Consistent marginals for the spin-(½, 1) Heisenberg chain with a Dzyaloshinskii–Moriya term

Each cell n ∈ ℤ has spins aₙ and bₙ of lengths ½ and 1 (ħ = 1), and

H = Σₙ [aₙ·bₙ + bₙ·aₙ₊₁ + aᶻₙbˣₙ − aˣₙbᶻₙ + bᶻₙaˣₙ₊₁ − bˣₙaᶻₙ₊₁].

Bound the ground-state energy per cell, e, by requiring a cluster's density matrix to look translation invariant.

Gaps and percentages come from the printed, rounded numbers, unless stated otherwise.

On the consecutive sites b₁, a₂, b₂, a₃, b₃ (written b₁…b₃), sharing each term equally among its copies gives

K = (1/2) (a₂·b₂ + a₃·b₃ + b₁·a₂ + b₂·a₃ + aᶻ₂bˣ₂ − aˣ₂bᶻ₂ + aᶻ₃bˣ₃ − aˣ₃bᶻ₃ + bᶻ₁aˣ₂ − bˣ₁aᶻ₂ + bᶻ₂aˣ₃ − bˣ₂aᶻ₃),

whose translates add up to H. The lowest of the 108 levels of K is −1.96732. So e ≥ −1.9674 (bounds are verified and rounded outwards). Averaged over translations, the true state has the same reduced density matrix (marginal) on b₁a₂b₂ and b₂a₃b₃, and minimizing ⟨K⟩ under that condition raises the bound to −1.9564. To see what matters, each row below requires one more operator to have the same mean on all its copies in the cluster. Each was picked for its gain and simplicity, from up to 13 tried at that step.

operator | copies' means in the previous optimal density matrix | e ≥ | part of the full gain so far | lost if only this row is dropped (from unrounded values)
aₙ·bₙ | −0.531, −0.597 | −1.9659 | 14% | 14%
aᶻₙbˣₙ − aˣₙbᶻₙ | −0.386, −0.455 | −1.9626 | 44% | 14%
aʸₙbʸₙ | −0.155, −0.137 | −1.9602 | 65% | 5%
bʸₙaʸₙ₊₁ | −0.134, −0.151 | −1.9587 | 79% | 0.2%
bʸₙbʸₙ₊₁ | −0.090, −0.082 | −1.9587 | 79% | 2%
(bᶻₙ)² | 0.770, 0.766, 0.767 | −1.9586 | 80% | 1%
(bˣₙ)² | 0.773, 0.766, 0.766 | −1.9585 | 81% | 1%

The multipliers of these conditions add terms that cancel between translates. Rounded, they give the certificate

K′ = 0.75 a₂·b₂ + 0.25 a₃·b₃ + 0.5 b₁·a₂ + 0.5 b₂·a₃ + 0.75 (aᶻ₂bˣ₂ − aˣ₂bᶻ₂) + 0.25 (aᶻ₃bˣ₃ − aˣ₃bᶻ₃) + 0.5 (bᶻ₁aˣ₂ − bˣ₁aᶻ₂) + 0.5 (bᶻ₂aˣ₃ − bˣ₂aᶻ₃) − 0.35 aʸ₂bʸ₂ + 0.35 aʸ₃bʸ₃ + 0.05 bʸ₁aʸ₂ − 0.05 bʸ₂aʸ₃ − 0.05 bʸ₁bʸ₂ + 0.05 bʸ₂bʸ₃ + 0.05 (bᶻ₁)² − 0.05 (bᶻ₃)² + 0.05 (bˣ₁)² − 0.05 (bˣ₃)².

The lowest of the 108 levels of K′ is −1.958804. So e ≥ −1.9589. The last row's −1.9585 uses the multipliers before rounding, and the full −1.9564 uses all the conditions, in separate certificates.

Matrix-product states of bond dimension χ give e ≤ −1.897 (χ = 2), −1.909 (χ = 4), −1.910 (χ = 8) and −1.911 (χ = 16 to 32). The best product state found has −1.414, so the correlation energy is about 0.497. The table's three lower bounds impose no condition, equal means for the terms of H, and equal marginals. The gap from the third to −1.911 is given relative to the correlation energy.

best cluster tried of each length | states | no condition | terms of H | marginals | gap | time
b₁a₂b₂ | 18 | −2 | −2 | −2 | 18% | 0.01 s
a₁…b₂ | 36 | −2.121 | −2 | −2 | 18% | 0.01 s
b₁…b₃ | 108 | −1.9674 | −1.9625 | −1.9564 | 9.1% | 0.08 s
a₁…b₃ | 216 | −2.038 | −1.949 | −1.937 | 5.2% | 0.7 s

Hence −1.937 ≤ e ≤ −1.911. The lower bound comes from the marginals on a₁…b₃, by a separate certificate that is not printed. On a₁…b₃, operators outside H close 32% of the gap left at −1.949.

uncertified mean (a selection) | optimum on 5 spins | on 6 | trial state
aₙ·bₙ | −0.562 | −0.556 | −0.558
bₙ·aₙ₊₁ | −0.562 | −0.560 | −0.558
aᶻₙbˣₙ − aˣₙbᶻₙ | −0.416 | −0.409 | −0.398
bᶻₙaˣₙ₊₁ − bˣₙaᶻₙ₊₁ | −0.416 | −0.411 | −0.398
aʸₙbʸₙ | −0.147 | −0.147 | −0.161
bʸₙaʸₙ₊₁ | −0.147 | −0.149 | −0.161
bʸₙbʸₙ₊₁ | −0.086 | −0.069 | 0.002
(bᶻₙ)² | 0.768 | 0.762 | 0.743

The optimum has entropy under 0.01 bits on b₁…b₃ but 1.63 on b₁a₂b₂, a drop that no translation-invariant state can have. On a₁…b₃ the drop is 0.65 bits.

With coefficient g on O = aᶻₙbˣₙ − aˣₙbᶻₙ + bᶻₙaˣₙ₊₁ − bˣₙaᶻₙ₊₁, equal marginals within b₁…b₃ and freshly optimized trial states with χ ≤ 16 give:

g | e ≥ | e ≤ | product state | gap | ⟨O⟩ at the optimum | in the trial state
0.25 | −1.508 | −1.486 | −1.031 | 4.8% | −0.281 | −0.273
0.5 | −1.610 | −1.581 | −1.118 | 6.3% | −0.521 | −0.491
1 | −1.9564 | −1.911 | −1.414 | 9.1% | −0.831 | −0.795
1.5 | −2.415 | −2.350 | −1.803 | 12% | −0.984 | −0.947
2 | −2.928 | −2.845 | −2.236 | 14% | −1.061 | −1.024